Stretching zero-point energy of (E)-3-bromoacrolein

Consider the 7 bonds of (E)-3-bromoacrolein (SMILES O=C/C=C/Br), with the dihedral O–C–C–C near 180°, leaving out all other motion: 1 is C–Br (1.880 Å, a = 1.64 Å⁻¹); 2 is C–C (1.341 Å, a = 1.87 Å⁻¹); 3 is C–C (1.477 Å, a = 1.94 Å⁻¹); 4 is C–O (1.209 Å, a = 2.22 Å⁻¹); 5 is C–H (1.094 Å, a = 1.93 Å⁻¹); 6 is C–H (1.094 Å, a = 1.9 Å⁻¹); 7 is C–H (1.122 Å, a = 2.01 Å⁻¹). With Δrᵢ a bond's extension and aᵢ its Morse parameter, let xᵢ = aᵢΔrᵢ ∈ ℝ, pᵢ = −i∂/∂xᵢ and yᵢ = 1 − exp(−xᵢ). Wilson's kinetic matrix and B3LYP/def2-SVP force constants, rounded and without couplings under 0.4%, give symmetric matrices g and f. In cm⁻¹, H = p·gp + y·fy, with

p·gp = 4.35p₁² + 9.82p₂² + 10.6p₃² + 12.1p₄² + 67.5p₅² + 65.5p₆² + 73.3p₇² − 4.9p₁p₂ − 3.5p₁p₅ − 5.1p₂p₃ − 5.4(p₂p₅ + p₂p₆) − 6.7p₃p₄ − 4.7p₃p₆ − 4.6p₃p₇ − 6.5p₄p₇,
y·fy = 30900y₁² + 67800y₂² + 32300y₃² + 69700y₄² + 37800y₅² + 39100y₆² + 28700y₇² + 6900y₁y₂ − 1900y₁y₃ + 1400y₁y₄ + 830y₁y₅ + 340y₁y₇ + 5800y₂y₃ − 2300y₂y₄ + 820y₂y₅ + 470y₂y₆ + 12000y₃y₄ + 360y₃y₆ + 1600y₃y₇ + 6700y₄y₇.

Bound its lowest eigenvalue E. All claims are about this model, not about experiment.

Bounds, including any figure marked "at least", are rounded outwards (lower ones down, upper ones up); within lower bounds, ε and d·η/2 are rounded up, and the bonds' energies down. The percentages below come from the printed numbers.

Uncoupled, each bond would be a Morse oscillator with energy √(gᵢᵢfᵢᵢ) − gᵢᵢ/4, in all 365.539 + 813.508 + 582.482 + 915.327 + 1580.467 + 1583.953 + 1432.092 = 7273.368. Since |2gᵢⱼpᵢpⱼ| ≤ ε(gᵢᵢpᵢ² + gⱼⱼpⱼ²) for ε = |gᵢⱼ|/√(gᵢᵢgⱼⱼ), and likewise for f, paying for the cross terms leaves the shares (0.522, 0.163, 0.281, 0.594, 0.792, 0.803, 0.807) of the gᵢᵢ and (0.858, 0.831, 0.747, 0.765, 0.978, 0.989, 0.892) of the fᵢᵢ. So E ≥ 244.79 + 299.9 + 267.33 + 617.26 + 1392.45 + 1413 + 1215.79 = 5450.52, and with one quantum in bond 1 the next level is at least 5936.69.

Completing a square with any vector field F(x) gives p·gp ≥ div F − F·g⁻¹F. Take F = N(y − η) for a matrix N with diagonal d, so that div F = Σdᵢ(1 − yᵢ), and put η = f⁻¹d/2. What remains is a quadratic form, and

E ≥ tr N − d·η/2 whenever f − Nᵀg⁻¹N ⪰ 0.

For N = diag(212.3, 462, 334.6, 757.5, 1465.4, 1453.4, 1363) that matrix has the pivots 18300, 37900, 18600, 15000, 3190, 2220, 3.30, and E ≥ 6048.2 − 46.53. The choice N = √(gf) makes the matrix vanish. Its trace is half the sum of the harmonic frequencies 654.0, 1054.6, 1630.3, 1818.9, 2892.7, 3196.9, 3209.7, which before their rounding is at least 7228.56. It has d = (344.71, 795.01, 549.61, 899.33, 1595.63, 1598.46, 1445.81) and η = (0.00467, 0.00523, 0.00657, 0.00475, 0.0210, 0.0204, 0.0244), whose unrounded values give d·η/2 ≤ 57.53.

From above, take the product of exp(−bᵢ(1 − mᵢ)xᵢ + bᵢyᵢ), with b = (84.28, 83.09, 55.2, 75.9, 23.66, 24.43, 19.79) and means ⟨y⟩ = m = (0.00503, 0.00534, 0.00711, 0.00484, 0.021, 0.0204, 0.0245). Its energy is 3608.68 (kinetic) + 3608.95 (variances) + 58.27 (m·fm). Ritz's method multiplies it by polynomials in y. Each distance below is to the best opposite bound, 7171.03 or 7171.38, relative to the anharmonic correction 57.53.

method | bound | distance | time
N diagonal | ≥ 6001.67 | 2030% | 40 ms
N on bonds that meet (25 entries) | ≥ 7096.2 | 131% | 60 ms
N full (49 entries) | ≥ 7171.03 | 0.61% | 30 ms
degree 0 (1 function) | ≤ 7276.0 | 182% | 50 ms
degree 2 (36 functions) | ≤ 7178.5 | 13% | 50 ms
degree 4 (330 functions) | ≤ 7171.87 | 1.5% | 60 ms
degree 6 (1716 functions) | ≤ 7171.41 | 0.66% | 100 ms
degree 8 (6435 functions) | ≤ 7171.38 | 0.61% | 300 ms

Temple's inequality cannot start, since 5936.69 is 1230 below the trial energy. So 7171.03 ≤ E ≤ 7171.38 for (E)-3-bromoacrolein, and the uncoupled value is too high by at least 100.

Forcing some entries of N to zero, and maximizing its trace again, shows what the 5 kinds of pair with the largest |NᵢⱼNⱼᵢ| are worth; the loss is the fall in the lower bound. Couplings are relative to the geometric mean of the diagonal, and the correlation of the y's is the Ritz state's.

pairs | bonds | in g | in f | correlation | loss
(1,2) | C–Br, C–C | −0.375 | 0.075 | −0.222 | 170
(2,3) | C–C, C–C | −0.250 | 0.062 | −0.166 | 120
(2,6) | C–C, C–H | −0.106 | 0.005 | −0.054 | 95
(3,4) | C–C, C–O | −0.296 | 0.126 | −0.211 | 130
(2,5) | C–C, C–H | −0.105 | 0.008 | −0.054 | 90

For other masses, recalculate the full N, and the Ritz value at degree 8 with b and m adapted to the new g. A deuteron on bond 5 makes g₅₅ = 36.37 and 6749.13 ≤ E ≤ 6749.48. A deuteron on bond 6 makes g₆₆ = 35.33 and 6748.93 ≤ E ≤ 6749.29. A deuteron on bond 7 makes g₇₇ = 39.54 and 6788.78 ≤ E ≤ 6789.14. These brackets do not decide which site is lowest.

Gaps and ratios use the printed bounds unless stated. Intermediate decimals and uncertified values are each rounded from full precision. The final lower bound is that of the full N, kept to eight decimals.